The saturation field of the ionic Hubbard model on the square lattice

Spin-½ electrons move on an infinite two-dimensional lattice with sites A and B in each cell. Each cell's bonds, with the far end's cell offset in brackets, are A–B, B–A(1,0), B–A(0,1), B–A(1,1). Each site has four bonds.

  H = −Σ_bonds t T_ij + Σ_sites [U d_i + ε n_i],

with T_ij = Σ_σ (c†_iσ c_jσ + h.c.), n_i = n_i↑ + n_i↓ and d_i = n_i↑ n_i↓. Here t = 1 and U = 6; ε = −2 on A; ε = 2 on B. There is n = 1 electron per site. A field adds −ω times the total Sᶻ. What is the least ω = ω_c at which the state with all spins up is a ground state?

Bounds are rounded outwards (lower ones down, upper ones up), and Lanczos's values of Δ up; a tiny safety margin can shift even round values. Percentages come from the printed bounds.

A lower bound on ω_c. The polarized state cannot hop, and is an eigenstate of H with energy 0 per site. If one flipped spin changes H by Δ, a dilute gas of them wins for ω < −Δ. Apply S⁻_A − S⁻_B, summed over the cells R with phase exp(ik·R) at k = (0, 0). Lanczos's recursion from this state has the diagonal elements 0, 6, 6, 6, 6 and squared couplings 16, 36, 76/9, 6836/171. Two vectors give Δ = 3 − √(9 + 16) ≤ −2.0000, and further ones −3.1055, −3.2471 and −3.3833.
A larger basis has every configuration, up to translation, that H reaches in a few steps from a flip within one site. With 122 of them, the lowest Δ is about −3.420 at k = (0, 0), −2.999 at (0, π/2), −1.934 at (0, π), −3.052 at (π/3, π/3), −2.207 at (2π/3, 2π/3), −1.825 at (π, π/2) and −1.710 at (π, π). At k = (0, 0) the proved bounds are:
steps | configurations | ω_c is at least
1 | 10 | 2.4433
2 | 26 | 3.1055
3 | 50 | 3.3132
4 | 82 | 3.3891
6 | 170 | 3.4327
9 | 362 | 3.4421
12 | 626 | 3.4430
The flip can also fall apart. A hole at k = (0, 0) changes H by at most −4.4721, and a distant down electron at k = (0, 0) by at most 1.5279, so ω_c ≥ 2.9442, which is no better.

An upper bound. Spread the terms of one cell of H − ωSᶻ − μ Σ n_i over equivalent places in a cluster operator h. The whole is then a positive sum of symmetric copies of h, so if all spins up is lowest in each, it is an exact ground state. The table has the least ω for which this was proved, with each type of term's total shared equally and with the shares optimized. Sites are named by position, so B10 is site B of cell (1,0).
row | sites | bonds | equal weights | optimized | excess over 3.443 | seconds
(a) | A00 B00 | 1 | 6.001 | 6.001 | 74% | <0.1
(b) | A00 B00 A01 | 2 | 5.152 | 5.152 | 50% | <0.1
(c) | B00 A01 B01 A11 | 4 | 4.913 | 4.913 | 43% | <0.1
(d) | A00 B00 A01 A10 | 3 | 4.704 | 4.704 | 37% | 0.1
(e) | A00 B00 A01 B01 A11 | 5 | 5.026 | 4.570 | 33% | 0.2
(f) | A00 B00 A01 A10 A11 | 4 | 4.417 | 4.417 | 28% | 0.2
(g) | B00 A01 B01 A10 B10 A11 | 7 | 4.859 | 4.456 | 29% | 0.8
(h) | A00 B00 A01 B01 A10 A11 | 6 | 5.083 | 4.334 | 26% | 0.7
(i) | A00 B00 A01 B01 A10 B10 A11 | 8 | 5.168 | 4.259 | 24% | 2

Row (a), with sites numbered from 1 as listed, has bonds 12. At ω = 6.01 and μ = 1.481, take
  h = −4 T_12 + 6 d_1 + 6 d_2 − 3.481 n_1 + 0.519 n_2 − 6.01 Sᶻ_1 − 6.01 Sᶻ_2.
All spins up has −8.972. With Sᶻ lower by ½, 1, 3/2, … the lowest levels exceed that by about 0.01, 0.01, 6.02, 12.02. So ω_c ≤ 6.01. The table's 6.001 has a separate certificate, not shown, with less rounded coefficients.

Row (b) has bonds 12 23. At ω = 5.16 and μ = 4.104, take
  h = −4(T_12 + T_23)/2 + 6(d_1 + d_3)/2 + 6 d_2 − 6.104(n_1 + n_3)/2 − 2.104 n_2 − 5.16(Sᶻ_1 + Sᶻ_3)/2 − 5.16 Sᶻ_2.
All spins up has −13.368. The levels exceed that by about 0.002, 0.006, 0.63, 2.28, 7.18, 10.32. So ω_c ≤ 5.16. The table's 5.152 has a separate certificate.

Row (f) has bonds 12 23 24 25. At ω = 4.42 and μ = 3.736, take
  h = −4(T_12 + T_23 + T_24 + T_25)/4 + 6(d_1 + d_3 + d_4 + d_5)/4 + 6 d_2 − 5.736(n_1 + n_3 + n_4 + n_5)/4 − 1.736 n_2 − 4.42(Sᶻ_1 + Sᶻ_3 + Sᶻ_4 + Sᶻ_5)/4 − 4.42 Sᶻ_2.
All spins up has −11.892. The levels exceed that by about 0.0006, 0.002, 0.33, 0.77, 1.24, 1.78, 2.31, 2.85, 6.93, 8.84. So ω_c ≤ 4.42. The table's 4.417 has a separate certificate.

Row (h) has bonds 12 23 25 26 34 46. At ω = 4.34 and μ = 3.623, take
  h = −1.573(T_12 + T_25)/2 − 1.926(T_23 + T_26)/2 − 0.501(T_34 + T_46)/2 + 2.129(d_1 + d_5)/2 + 3.871(d_3 + d_6)/2 + 5.625 d_2 + 0.375 d_4 − 2.154(n_1 + n_5)/2 − 3.469(n_3 + n_6)/2 − 1.476 n_2 − 0.147 n_4 − 1.695(Sᶻ_1 + Sᶻ_5)/2 − 2.645(Sᶻ_3 + Sᶻ_6)/2 − 3.783 Sᶻ_2 − 0.557 Sᶻ_4.
All spins up has −11.586. The levels exceed that by about 0.0009, 0.002, 0.19, 0.42, 0.63, 1.14, 1.70, 2.30, 2.90, 3.50, 7.03, 8.68. So ω_c ≤ 4.34. The table's 4.334 has a separate certificate.

Row (i) is best, and equal weights reach only 4.417. Result: 3.443 ≤ ω_c ≤ 4.259. So no larger complex can lie more than 0.816 per flip below the best of the trial states. The upper bound comes from row (i), by a separate certificate that is not shown.